Zero-range trimers of two identical ⁸⁸Sr bosons and one ⁸⁷Sr atom

Two identical ⁸⁸Sr bosons and one ⁸⁷Sr atom are at rest in the continuum, with orbital angular momentum L = 0. Units are such that ħ²/2m = 87/88 and 1. The ⁸⁸Sr–⁸⁷Sr and ⁸⁸Sr–⁸⁸Sr pairs have zero-range s-wave forces, which act only while the third particle's wave number q is below Λ = 1. The scattering length is a₁ = −20, −100, −3000, ∞, 5000, 100 or 40 for the first, with a₂ = −300. Enclose the trimers' energies E = −B.

Bounds and ranges are rounded outwards (lower ends down, upper ends up), with λ and each entry of Schur's maximum rounded up. Percentage excesses come from the printed bounds.

Counting levels. Below the dimer threshold, the number of levels under −B equals the number of eigenvalues above 1 of the Skorniakov–Ter-Martirosian kernel K(q, q′) on 0 < q < Λ (Birman–Schwinger). With k = ħ²/2m, a pair ij and its spectator l have kinetic energy κp² + νq², where κ = kᵢ + kⱼ and ν = kₗ + kᵢkⱼ/κ, and d(q) is the pair's inverse scattering amplitude. Passing a particle k from a pair κ to a pair κ′ contributes w/(π sin φ) times the Legendre function Q₀(z) = artanh(1/z), where sin φ = k/√(κκ′) and w counts the exchanges:
⁸⁸Sr–⁸⁷Sr has κ = 175/88 and ν ≈ 1.486, so d₁(q) = √(0.7471q² + (88/175)B) − 1/a₁;
⁸⁸Sr–⁸⁸Sr has κ = 87/44 and ν = 263/176, so d₂(q) = √(0.7557q² + (44/87)B) − 1/a₂;
w = 1 and sin φ ≈ 0.5029 give K₁₁ ≈ 0.6330 Q₀[((175/88)q² + (175/88)q′² + B)/(2qq′)]/√(d₁(q) d₁(q′));
w = √2 and sin φ ≈ 0.4986 give K₁₂ ≈ 0.9029 Q₀[((87/44)q² + (175/88)q′² + B)/((87/44)qq′)]/√(d₁(q) d₂(q′)).
K is symmetric, and its other blocks vanish. These decimals are rounded, and everything is calculated from the unrounded κ, ν and sin φ.

Scale invariance. At B = 1/a = 0 and without the cut-off, each block multiplies q^(is − 1/2) by 2w sinh(φs)/[s sin 2φ cosh(πs/2)], with q measured in units of √κ. At s = 0 these form the matrix [1.2122, 1.7079; 1.7079, 0], whose top eigenvalue is at most λ = 2.419. It falls to 1 at s₀ ∈ [1.00624, 1.00625], so when every a is infinite there is an Efimov tower, with energy ratios tending to exp(2π/s₀) ≈ 515.0. Since Q₀ is positive and falls as B grows, Schur's test rules out levels below −B if d(q) ≥ λq√(ν/κ) for all q < Λ. Take a₁ = ∞. The worst q is Λ, so B ≤ max of κ(λΛ√(ν/κ) + 1/a)² − νΛ², that is of 7.21 and 7.23.

Sharper tests. A trace of K² or K⁴ below 1 also excludes levels. For two-sided bounds, K is interpolated at n Gauss points on each of about 5 panels (more at shallower depths). Analyticity bounds the error in the Hilbert–Schmidt norm by a δ ∝ 3⁻ⁿ, and no eigenvalue moves by more. For the lowest level:
test | B ≥ | B ≤ | its excess over the best lower bound | time
Schur's test | – | 7.23 | 11549% | <0.01 s
tr K² < 1 | – | 0.102 | 64% | 0.07 s
tr K⁴ < 1 | – | 0.0663 | 6.8% | 0.07 s
n = 7, δ ≈ 0.080 | 0.024 | 0.097 | 56% | 0.1 s
n = 10, δ ≈ 0.0030 | 0.0610 | 0.0632 | 1.8% | 0.1 s
n = 14, δ ≈ 3.6×10⁻⁵ | 0.062053 | 0.062080 | 0.022% | 0.1 s
n = 19, δ ≈ 1.5×10⁻⁷ | 0.06206628 | 0.06206654 | 0.00042% | 0.1 s
At that level K's largest eigenvalues in size are about 1.000, −0.497, 0.200, −0.099 and 0.039; all but the 1 are slack in the traces. The leading eigenvector is 67% ⁸⁸Sr–⁸⁷Sr and 33% ⁸⁸Sr–⁸⁸Sr. As the depth below threshold shrinks, the three highest eigenvalues rise (uncertified; the trace runs over all, unrounded):
depth | first | second | third | tr K²
6 | 0.0551 | 0.00029 | 1.9×10⁻⁶ | 0.003795
0.6 | 0.4246 | 0.0279 | 0.00202 | 0.2260
0.06 | 1.008 | 0.2040 | 0.0406 | 1.321
0.006 | 1.438 | 0.4959 | 0.1577 | 2.918
0.0006 | 1.706 | 0.7921 | 0.3300 | 4.557
6×10⁻⁶ | 1.945 | 1.209 | 0.6807 | 7.229
6×10⁻⁸ | 1.994 | 1.367 | 0.8987 | 8.625

The spectrum, with n = 19 (14 for the last column) and up to five levels. Depths are measured from the threshold.
a₁ | threshold B | depths of the levels | any other is shallower than
−20 | 0 | [0.04077, 0.04078] | 1×10⁻⁹
−100 | 0 | [0.05742, 0.05743] | 1×10⁻⁹
−3000 | 0 | [0.06190, 0.06191]; [8.170×10⁻⁵, 8.171×10⁻⁵] | 1×10⁻⁹
∞ | 0 | [0.06206, 0.06207]; [8.868×10⁻⁵, 8.869×10⁻⁵]; [1.056×10⁻⁹, 1.058×10⁻⁹] | 1×10⁻⁹
5000 | 7.955×10⁻⁸ | [0.06216, 0.06217]; [9.290×10⁻⁵, 9.291×10⁻⁵]; [5.873×10⁻⁸, 5.874×10⁻⁸] | 1×10⁻⁹
100 | 0.0001989 | [0.06669, 0.06670]; [0.0002216, 0.0002217] | 2×10⁻⁸
40 | 0.001243 | [0.07327, 0.07328]; [0.0002010, 0.0002012] | 1×10⁻⁷
At a₁ = −20, −100 and −3000 the trimer is Borromean, as no pair binds.